Free energy of the spin-½ Heisenberg model in a field on the stacked square–octagon lattice with two types of bond at T = 3

The infinite stacked square–octagon lattice has sites A, B, C and D in each cell (x,y,z). With a bare letter meaning cell 0, the bonds of type 1 are the translates of A–A(0,0,1), A–B, A–C, B–B(0,0,1), B–D, C–C(0,0,1), C–D and D–D(0,0,1); those of type 2 are the translates of A–D(0,−1,0) and B–C(−1,0,0). Each site has Pauli matrices σ = (X, Y, Z), and H is the sum of σᵢ·σⱼ over bonds of type 1, −(1/2) σᵢ·σⱼ over bonds of type 2 and −2 Zᵢ over sites. Bound f = −T ln tr e^(−H/T) per site.

Bounds are rounded outwards (lower ones down, upper ones up). Gaps and their scale Δ come from the printed numbers, and Δ is rounded up.

Cover the lattice with copies of a tile of N sites. The product of their Gibbs states gives Nf ≤ −T ln tr e^(−H_tile/T) + ⟨cut bonds⟩ (Gibbs–Bogoliubov).

The tile 1 = A, 2 = B, 3 = C, 4 = D has these levels, with Sᶻ = ΣZᵢ/2.
total spin 0: −8, 0
total spin 1: −4, 0 (×2)
total spin 2: 4
These are without the field, which adds −4 Sᶻ.
The trace is 2e^(8/3) + 4e^(4/3) + 5 + 3e^(−4/3) + e^(−8/3) + e^(−4) ≈ 49.84, and the cut bonds add 0.253, so f ≤ −2.8683.

These are the bounds from the tiles found to keep the most squared coupling, with times that leave out that search.
N | bonds kept | f ≤ | time
4 | 4 of 10 | −2.8683 | 0.02 s
8 | 12 of 20 | −3.1173 | 0.05 s
12 | 20 of 30 | −3.1889 | 3 s

Now order the sites by z, then y, then x, then letter. Give each a shield, a few earlier sites, and let h be its bonds to earlier sites plus its field. By strong subadditivity, f is at least the mean over sites of ⟨h⟩ − T[S(site and shield) − S(shield)]. Each term alone is at least −T ln λmax(R), where R is e^(−h/T) traced over the site.
A has the earlier neighbours D(0,−1,0), A(0,0,−1), and R has eigenvalues 2.324, 2.568, 3.204, 4.063. Its shield then grows by C(0,0,−1), B(0,0,−1), C(−1,0,0).
B has the earlier neighbours A, C(−1,0,0), B(0,0,−1), and R has eigenvalues 2.317, 2.618, 2.669, 2.776, 3.511, 4.238, 4.561, 5.953. Its shield then grows by D(0,0,−1), C(0,0,−1).
C has the earlier neighbours A, C(0,0,−1), and R has eigenvalues 2.461, 2.607, 3.757, 5.077. Its shield then grows by B, D(0,0,−1), B(1,0,−1).
D has the earlier neighbours C, B, D(0,0,−1), and R has eigenvalues 2.384 (×2), 3.151, 3.506 (×2), 4.374, 5.775, 7.367. Its shield then grows by A(0,1,−1), C(0,1,−1).
So −(3/4) ln(4.063 × 5.953 × 5.077 × 7.367) gives f ≥ −5.11. The Markov entropy decomposition instead minimizes that mean over density matrices that agree wherever their images under H's symmetries overlap, with shields grown to k sites. Its gap to the best tiling's f ≤ −3.1889 is given relative to Δ = 1.44, the most that the best lower bound lets f lie below −T ln 2.
k | unknown averages | f ≥ | gap/Δ | time
2 | 56 | −3.8003 | 42% | 0.3 s
3 | 98 | −3.6632 | 33% | 0.3 s
4 | 262 | −3.5616 | 26% | 1 s
5 | 1294 | −3.5192 | 23% | 13 s

These are some uncertified averages in the density matrices that attain those bounds.
average | k = 2 | k = 3 | k = 5
⟨XX⟩ on A, A(0,0,1) | −0.441 | −0.429 | −0.393
⟨ZZ⟩ on A, A(0,0,1) | −0.363 | −0.352 | −0.312
⟨XX⟩ on A, B | −0.446 | −0.418 | −0.389
⟨ZZ⟩ on A, B | −0.366 | −0.339 | −0.302
⟨XX⟩ on A, D(0,−1,0) | 0.242 | 0.275 | 0.194
⟨ZZ⟩ on A, D(0,−1,0) | 0.205 | 0.238 | 0.174
⟨Z⟩ on A | 0.163 | 0.168 | 0.179
⟨ZZ⟩ on A, C(0,0,−1) | 0.288 | 0.260 | 0.186
⟨ZZ⟩ on D(0,−1,0), A(0,0,−1) | −0.304 | −0.327 | −0.092

With translations as the only lattice symmetry, k = 3 gives −3.7049. For comparison, the high-temperature series −T ln 2 − (83/16)T⁻¹ + (81/16)T⁻² − (1069/384)T⁻³ is no bound. It is set beside the bounds on f here.
T | k = 3 ≥ | tiles ≤ | series
12 | −8.743 | −8.660 | −8.717
6 | −4.991 | −4.793 | −4.896
3 | −3.664 | −3.188 | −3.349
3/2 | −3.549 | −2.732 | −3.073
3/4 | −3.662 | −2.642 | −5.035